Sums of squares for a spin-½ chain with YIY, XZ and YY terms

Each site n ∈ ℤ has a spin ½, with Pauli matrices Xₙ, Yₙ, Zₙ, and

H = Σₙ [−YₙYₙ₊₂ − 1.5 XₙZₙ₊₁ + 2 YₙYₙ₊₁].

Bound the ground-state energy per site, e, by writing H as a constant plus squares.

Bounds are rounded outwards (lower ones down, upper ones up), but values after ≈ are rounded to the nearest. Gaps come from the printed numbers.

Term by term, e ≥ −4.5. Anticommuting terms do better, with a term shared among its translates where that helps: (−Y₁Y₃ − 0.75X₁Z₂ − 0.75X₂Z₃)² = 2.125, which leaves 2Y₁Y₂, so e ≥ −√2.125 − 2 ≥ −3.458.

A square A†A has a nonnegative mean, and a Pauli string's lies in [−1, 1]. Write ≃ for equality once summed over translates.
A = 1 + Y₁Y₂ + Y₂Y₃ + Y₁Y₃ has A†A = 4 + 4Y₁Y₂ + 4Y₂Y₃ + 4Y₁Y₃ ≃ 4 + 8Y₁Y₂ + 4Y₁Y₃.
B = 9 − 3X₁Z₂ − 3X₂Z₃ − 8Y₁Y₃ has B†B = 163 − 54X₁Z₂ − 54X₂Z₃ − 144Y₁Y₃ ≃ 163 − 108X₁Z₂ − 144Y₁Y₃.
The summand of H is then ≃ (1/4) A†A + (1/72) B†B − 235/72, so e ≥ −235/72 ≈ −3.2639.

A better choice:
C = 1 − 4Y₂Y₃ + 2Z₂X₃ + 2Y₃Y₄ − X₁X₃ − 3Y₁Y₃ − Z₁Z₃ has C†C = 36 − 4X₁Z₂ + 24Y₁Y₂ − 16X₂Z₃ − 8Y₂Y₃ + 4Z₂X₃ + 4Y₃Y₄ − 8X₁X₃ − 8Y₁Y₃ − 8Z₁Z₃ − 16Y₂Y₄ − 12Y₁Y₄ ≃ 36 − 20X₁Z₂ + 20Y₁Y₂ + 4Z₁X₂ − 8X₁X₃ − 24Y₁Y₃ − 8Z₁Z₃ − 12Y₁Y₄.
D = 2 + 3Y₂Y₃ − Z₂X₃ + Y₃Y₄ + 2X₁X₃ + 2Z₁Z₃ + 2Y₃Y₅ has D†D = 27 − 4X₁Z₂ − 6X₂Z₃ + 12Y₂Y₃ − 4Z₂X₃ + 4Y₃Y₄ + 4Y₄Y₅ + 8X₁X₃ − 8Y₁Y₃ + 8Z₁Z₃ + 6Y₂Y₄ + 8Y₃Y₅ + 12Y₂Y₅ ≃ 27 − 10X₁Z₂ + 20Y₁Y₂ − 4Z₁X₂ + 8X₁X₃ + 6Y₁Y₃ + 8Z₁Z₃ + 12Y₁Y₄.
The summand of H is then ≃ 0.05 C†C + 0.05 D†D − 3.15 − 0.1 Y₁Y₃, so e ≥ −3.15 − 0.1 = −3.25.

Matrix-product states of bond dimension χ give e ≤ −2.99999 (χ = 2), −3.1385 (χ = 4) and −3.1397 (χ = 8 to 32). From its unrounded means, the best has ⟨C†C⟩ = 1.349 and ⟨D†D⟩ = 0.72. With their weights these contribute 0.067 + 0.036 = 0.103 to its excess of about 0.110 over −3.25, and the leftover strings the rest. The best product state found has −3.0000, which puts the correlation energy at about 0.1397. Gaps to −3.1397 below are fractions of that.

A semidefinite program finds the best squares built from all strings, of limited length, in a window of sites, with leftover terms of H bounded by their size:

most factors | most sites spanned | window | strings | e ≥ | gap | time
1 | 1 | 4 | 13 | −4.5 | 974% | 0.02 s
1 | 1 | 12 | 37 | −4.5 | 974% | 0.02 s
2 | 2 | 4 | 40 | −3.26385 | 89% | 0.02 s
2 | 2 | 10 | 112 | −3.184 | 32% | 0.09 s
2 | 3 | 6 | 100 | −3.189 | 35% | 0.07 s
3 | 3 | 4 | 112 | −3.26385 | 89% | 0.05 s
3 | 3 | 6 | 208 | −3.164 | 17% | 0.2 s
2 | 3 | 10 | 184 | −3.179 | 28% | 0.3 s
3 | 3 | 8 | 304 | −3.1453 | 4.0% | 1 s
3 | 3 | 12 | 496 | −3.1425 | 2.0% | 7 s
3 | 4 | 6 | 397 | −3.164 | 17% | 0.8 s
4 | 4 | 6 | 640 | −3.164 | 17% | 3 s

So −3.1425 ≤ e ≤ −3.1397. The lower bound comes from the row (3, 3, 12), by a separate certificate that is not printed.

uncertified mean | best row's optimum | trial state
YₙYₙ₊₂ | 0.928 | 0.931
XₙZₙ₊₁ | 0.192 | 0.185
YₙYₙ₊₁ | −0.963 | −0.965
ZₙXₙ₊₁ | −0.192 | −0.185
XₙXₙ₊₂ | −0.019 | −0.018
ZₙZₙ₊₂ | −0.019 | −0.018
YₙYₙ₊₃ | −0.927 | −0.931